A four-state model of the double occupancy of C4 in 1H-1,2,3-triazole, bounded by hand

1H-1,2,3-Triazole, C₂H₃N₃, is the planar ring NH–N–N–CH–CH, numbered 1 to 5 in that order. The ring atoms lie on a circle in the yz plane, with z pointing from its centre to N1 and numbers increasing from +z towards +y, and outside bonds are radial. It has N1–N2 = 1.34, N2–N3 = 1.29, N3–C4 = 1.36, C4–C5 = 1.38, C5–N1 = 1.35, N–H = 1.01 and C–H = 1.09 Å. Take the Coulomb Hamiltonian Ĥ of 6 π electrons (30 more are frozen) in 5 orbitals: π₁² π₂² π₃² of Hartree–Fock (RHF) in cc-pVDZ, and the 2 virtual π combinations closest to the STO-3G space. A is the double occupancy of C4, n↑n↓ in its atomic π orbital. Atomic orbitals are the valence STO-3G functions, projected on the active orbitals and Löwdin-orthogonalized.

Keep only the RHF determinant Φ and the normalized parts π₂² → π₄² of ĤΦ, π₃ → π₅ of AΦ and π₃² → π₄² of ĤΦ. In that order, rounding defines a finite model. With rows separated by semicolons, the energy above Φ's, in 0.01 Eh, is
H = [0, 9, 0, 8; 9, 80, 0, 2; 0, 0, 47, −8; 8, 2, −8, 74],
and A = 0.2999 + 0.01B, with
B = [0, 0, 31, 0; 0, −10, 0, 4; 31, 0, 21, 0; 0, 4, 0, −26].
Enclose ⟨B⟩ in the lowest eigenvector ψ of H, whose eigenvalue is E₀. Bounds are rounded outwards.

The bounds on s² and 2sΔ, and the second proof's energy U, are rounded up before they are used. Widths and the percentage come from the printed numbers.

Without its first row and column, H has Gershgorin discs that start at 80 − 2 = 78, 47 − 8 = 39 and 74 − 2 − 8 = 64. By interlacing, its second eigenvalue is at least β = 39. The discs of B give −31 ≤ B ≤ 52. A trial vector with mean energy U and variance σ² is within an angle of ψ whose sine s obeys s² ≤ σ²/(σ² + (β − U)²). If B has mean b and variance Δ² in it, splitting ψ along and across it gives b − 2sΔ − s²(b + 31) ≤ ⟨B⟩ ≤ b + 2sΔ + s²(52 − b).

Φ itself has U = b = 0, σ² = 9² + 8² = 145 and Δ² = 31² = 961. So s² ≤ 145/(145 + 39²) ≈ 0.0871, 2sΔ ≤ 18.3, and ⟨B⟩ lies in [−22, 23].

First-order perturbation theory gives (1, −9/80, 0/47, −8/74), and 20 times that rounds to v = (20, −2, 0, −2). Then v·v = 408, Hv = (−34, 16, 16, 8) and Bv = (0, 12, 620, 44), so U = −728/408 ≈ −1.78431, σ² = 1732/408 − U² ≈ 1.0613, b = −112/408 ≈ −0.275 and Δ² = 386480/408 − b² ≈ 947.2. So s² ≤ 1.0613/(1.0613 + 40.784²) ≈ 0.000638, 2sΔ ≤ 1.56, and ⟨B⟩ lies in [−1.9, 1.4].

Correcting each entry but the first by its residual over H_ii − U gives (20, −2 − 12.4/81.8, −16/48.8, −2 − 4.4/75.8), and 5 times that rounds to v = (100, −11, −2, −10). Then v·v = 10225, Hv = (−179, 0, −14, 54) and Bv = (−62, 70, 3058, 216), so U = −18412/10225 ≈ −1.800685, σ² = 35153/10225 − U² ≈ 0.19548, b = −15246/10225 ≈ −1.491 and Δ² = 9406764/10225 − b² ≈ 917.8. So s² ≤ 0.19548/(0.19548 + 40.801²) ≈ 0.000118, 2sΔ ≤ 0.659, and ⟨B⟩ lies in [−2.2, −0.8].

A second proof needs no gap. If H + λB − L is positive, its mean in ψ gives λ⟨B⟩ ≥ L − E₀ ≥ L − U, with U = −1.8006 from the last v. Each L is just under the lowest eigenvalue of H + λB, found numerically, at the best of 12 round λ of each sign. For λ = 0.01 and L = −1.8186 that matrix is [1.8186, 9, 0.31, 8; 9, 81.7186, 0, 2.04; 0.31, 0, 49.0286, −8; 8, 2.04, −8, 75.5586]. Eliminating from the last row up, exactly but shown rounded, leaves [0.97158, 8.78401, 1.15702; 8.78401, 81.66352, 0.21599; 1.15702, 0.21599, 48.18158], then [0.94379, 8.77882; 8.77882, 81.66255], and finally 0.94379 − 8.77882²/81.66255 ≈ 6×10⁻⁵. All pivots are positive, so ⟨B⟩ ≥ (−1.8186 + 1.8006)/0.01 = −1.8.

For λ = −0.01 and L = −1.7919 that matrix is [1.7919, 9, −0.31, 8; 9, 81.8919, 0, 1.96; −0.31, 0, 48.5819, −8; 8, 1.96, −8, 76.0519]. Eliminating from the last row up, exactly but shown rounded, leaves [0.95037, 8.79383, 0.53153; 8.79383, 81.84139, 0.20617; 0.53153, 0.20617, 47.74037], then [0.94445, 8.79153; 8.79153, 81.8405], and finally 0.94445 − 8.79153²/81.8405 ≈ 4×10⁻⁵. All pivots are positive, so ⟨B⟩ ≤ (−1.7919 + 1.8006)/(−0.01) = −0.87.

The second proof's interval is 1.2 times narrower than the overlap of the first's intervals. Together they put ⟨B⟩ in [−1.8, −0.87], and this model's ⟨A⟩ in [0.2819, 0.2912]. Diagonalization (uncertified) gives E₀ = −1.8033, a second eigenvalue of 44.9 against β = 39, and ⟨B⟩ = −1.335, of whose size the width is 70%. With all ¹A′ states of these orbitals, ⟨A⟩ would be 0.236; the bounds cover neither the truncation nor the rounding.